Cluster expansion of a lattice gas on the ABC-stacked triangular lattice: how to share the energy among clusters

The infinite ABC-stacked triangular lattice consists of the integer points (x, y, z) with x − y ≡ z mod 3, with metric R² = x² + xy + y² + 4z². Each site has an occupation n = 0 or 1, and H = Σ V nᵢnⱼ + Σ W nᵢnⱼnₖ + Σ Y nᵢnⱼnₖnₗ − Σ μ nᵢ, counting each pair once, with couplings labelled by symmetry class. W acts on every image of the equilateral triangle (2,−1,0), (0,0,0), (1,1,0) (2 per site). Y acts on every image of the tetrahedron (2,−1,0), (0,0,0), (1,1,0), (1,0,1) (2 per site).

class | R² | example | pairs per site
1 | 3 | (0,0,0) to (1,1,0) | 3
2 | 5 | (0,0,0) to (1,0,1) | 3

Bound the ground-state energy per site, E₀, for (V₁, V₂, W, Y, μ) = (8, 4, −1, −1, 14), (4, 3, −1, −1, 23) and (12, 4, −1, −1, 24).

With spatial averages θ = ⟨n⟩, P = ⟨nᵢnⱼ⟩, T = ⟨nᵢnⱼnₖ⟩ and U = ⟨nᵢnⱼnₖnₗ⟩, the energy per site is E = 3V₁P₁ + 3V₂P₂ + 2WT + 2YU − μθ. If a cluster's energy ε averages to E over its symmetry images, then E₀ ≥ min ε. Equal shares divide each coefficient by the number of such terms in the cluster. Optimized shares, from a linear program, move weight between terms that are congruent under the lattice's symmetries. Consistent marginals also allow differences of congruent products that are not in H, which average to zero too. Every bound is checked exactly on all states. The clusters need not be nested, and a site's letter also stands for its value.

sites | cluster | terms in θ, P₁, P₂, T, U | states up to symmetry
7 | a (2,−1,0), b (0,0,0), c (1,1,0), d (1,0,1), e (1,−1,2), f (2,0,2), g (0,1,2) | 7, 6, 6, 2, 2 | 26
8 | a (0,1,−1), b (0,0,0), c (1,1,0), d (−1,2,0), e (1,0,1), f (−1,1,1), g (0,2,1), k (0,1,2) | 8, 6, 12, 2, 2 | 46
10 | a (2,−1,0), b (0,0,0), c (3,0,0), d (1,1,0), e (−1,2,0), f (2,2,0), g (0,3,0), k (1,0,1), l (2,1,1), m (0,2,1) | 10, 15, 9, 7, 4 | 208
13 | a (2,0,−1), b (0,1,−1), c (1,2,−1), d (2,−1,0), e (0,0,0), f (3,0,0), g (1,1,0), k (−1,2,0), l (2,2,0), m (0,3,0), o (1,0,1), p (2,1,1), r (0,2,1) | 13, 18, 18, 8, 8 | 828

The 7-site cluster can be checked by hand. The table below lists its states up to symmetry, with their sums of the terms in θ, P₁, P₂, T, U, and their energies.
For (8, 4, −1, −1, 14), equal shares for (θ, P₁, P₂, T, U) are (−2, 4, 2, −1, −1), which gives ε₁ ≥ −4. Adding (1/4)(a + b + c + e + f + g) − (3/2)d, which averages to 0, gives ε₁′ ≥ −7/2.
For (4, 3, −1, −1, 23), equal shares are (−23/7, 2, 3/2, −1, −1), which gives ε₂ ≥ −68/7. Adding (2/7)(a + b + c + e + f + g) − (12/7)d, which averages to 0, gives ε₂′ ≥ −8.
For (12, 4, −1, −1, 24), equal shares are (−24/7, 6, 2, −1, −1), which gives ε₃ ≥ −48/7. Adding (2/21)(a + b + c + e + f + g) − (4/7)d, which averages to 0, gives ε₃′ ≥ −20/3.

abcdefg | sums of its terms | ε₁ | 4ε₁′ | 14ε₂ | 2ε₂′ | 7ε₃ | 3ε₃′
0000000 | 0, 0, 0, 0, 0 | 0 | 0 | 0 | 0 | 0 | 0
0000001 | 1, 0, 0, 0, 0 | −2 | −7 | −46 | −6 | −24 | −10
0000011 | 2, 1, 0, 0, 0 | 0 | 2 | −64 | −8 | −6 | −2
0000111 | 3, 3, 0, 1, 0 | 5 | 23 | −68 | −8 | 47 | 21
0001000 | 1, 0, 0, 0, 0 | −2 | −14 | −46 | −10 | −24 | −12
0001001 | 2, 0, 1, 0, 0 | −2 | −13 | −71 | −13 | −34 | −16
0001011 | 3, 1, 2, 0, 0 | 2 | 4 | −68 | −12 | −2 | −2
0001111 | 4, 3, 3, 1, 1 | 8 | 29 | −65 | −11 | 58 | 24
0010001 | 2, 0, 0, 0, 0 | −4 | −14 | −92 | −12 | −48 | −20
0010011 | 3, 1, 0, 0, 0 | −2 | −5 | −110 | −14 | −30 | −12
0010100 | 2, 0, 0, 0, 0 | −4 | −14 | −92 | −12 | −48 | −20
0010101 | 3, 1, 0, 0, 0 | −2 | −5 | −110 | −14 | −30 | −12
0010111 | 4, 3, 0, 1, 0 | 3 | 16 | −114 | −14 | 23 | 11
0011001 | 3, 0, 2, 0, 0 | −2 | −12 | −96 | −16 | −44 | −20
0011011 | 4, 1, 3, 0, 0 | 2 | 5 | −93 | −15 | −12 | −6
0011100 | 3, 0, 2, 0, 0 | −2 | −12 | −96 | −16 | −44 | −20
0011101 | 4, 1, 3, 0, 0 | 2 | 5 | −93 | −15 | −12 | −6
0011111 | 5, 3, 4, 1, 1 | 8 | 30 | −90 | −14 | 48 | 20
0110011 | 4, 2, 0, 0, 0 | 0 | 4 | −128 | −16 | −12 | −4
0110110 | 4, 2, 0, 0, 0 | 0 | 4 | −128 | −16 | −12 | −4
0110111 | 5, 4, 0, 1, 0 | 5 | 25 | −132 | −16 | 41 | 19
0111011 | 5, 2, 4, 0, 0 | 6 | 22 | −90 | −14 | 20 | 8
0111110 | 5, 2, 4, 0, 0 | 6 | 22 | −90 | −14 | 20 | 8
0111111 | 6, 4, 5, 1, 1 | 12 | 47 | −87 | −13 | 80 | 34
1110111 | 6, 6, 0, 2, 0 | 10 | 46 | −136 | −16 | 94 | 42
1111111 | 7, 6, 6, 2, 2 | 18 | 72 | −84 | −12 | 140 | 60

For (8, 4, −1, −1, 14), take particles only at (0,0,0), with periods (2,0,−1), (2,−2,1), (0,2,1) (4-site cell, space group R-3m). Its moments (θ, P₁, P₂, T, U) are (1/4, 0, 0, 0, 0), so E₀ ≤ −7/2. The table gives a lowest state of each cluster under equal shares, and its lower bounds. Gaps, in brackets, are relative to the ordering energy (a uniformly random configuration’s energy minus this one’s), 13/8 + 7/2 = 41/8. Consistent marginals gain nothing over optimized shares on these clusters.

sites | lowest state | equal | optimized
7 | 0010001 | −4 (9.8%) | −7/2
8 | 10011001 | −5 (29%) | −7/2
10 | 0110001001 | −64/15 (15%) | −7/2
13 | 0010010100100 | −56/13 (16%) | −7/2

So E₀ = −7/2. On 7 sites equal shares pick 0010001, which, averaged over the cluster's symmetries, gives ⟨d⟩ = 0 but ⟨a⟩ = 1/3, although these are congruent.

For (4, 3, −1, −1, 23), take particles only where y ≡ 0 mod 2 (2-site cell, space group P2/m). Its moments are (1/2, 1/6, 1/6, 0, 0), so E₀ ≤ −8. Gaps, in brackets, are relative to the ordering energy, −53/8 + 8 = 11/8. Consistent marginals gain nothing over optimized shares on these clusters.

sites | lowest state | equal | optimized
7 | 1110111 | −68/7 (125%) | −8
8 | 10011001 | −10 (145%) | −8
10 | 0110111100 | −48/5 (116%) | −8
13 | 0111010101110 | −370/39 (108%) | −8

So E₀ = −8.

For (12, 4, −1, −1, 24), take particles only where y ≡ 0 mod 3 (3-site cell, space group C2/m). Its moments are (1/3, 0, 1/9, 0, 0), so E₀ ≤ −20/3. Gaps, in brackets, are relative to the ordering energy, −3/8 + 20/3 = 151/24. Consistent marginals gain nothing over optimized shares on these clusters.

sites | lowest state | equal | optimized
7 | 0010001 | −48/7 (3.0%) | −20/3
8 | 10011001 | −10 (53%) | −20/3
10 | 0110001001 | −124/15 (25%) | −20/3
13 | 0010110001001 | −308/39 (20%) | −20/3

So E₀ = −20/3.

The linear programs for the two largest clusters took 0.09 s on 10 sites and 0.3 s on 13 sites.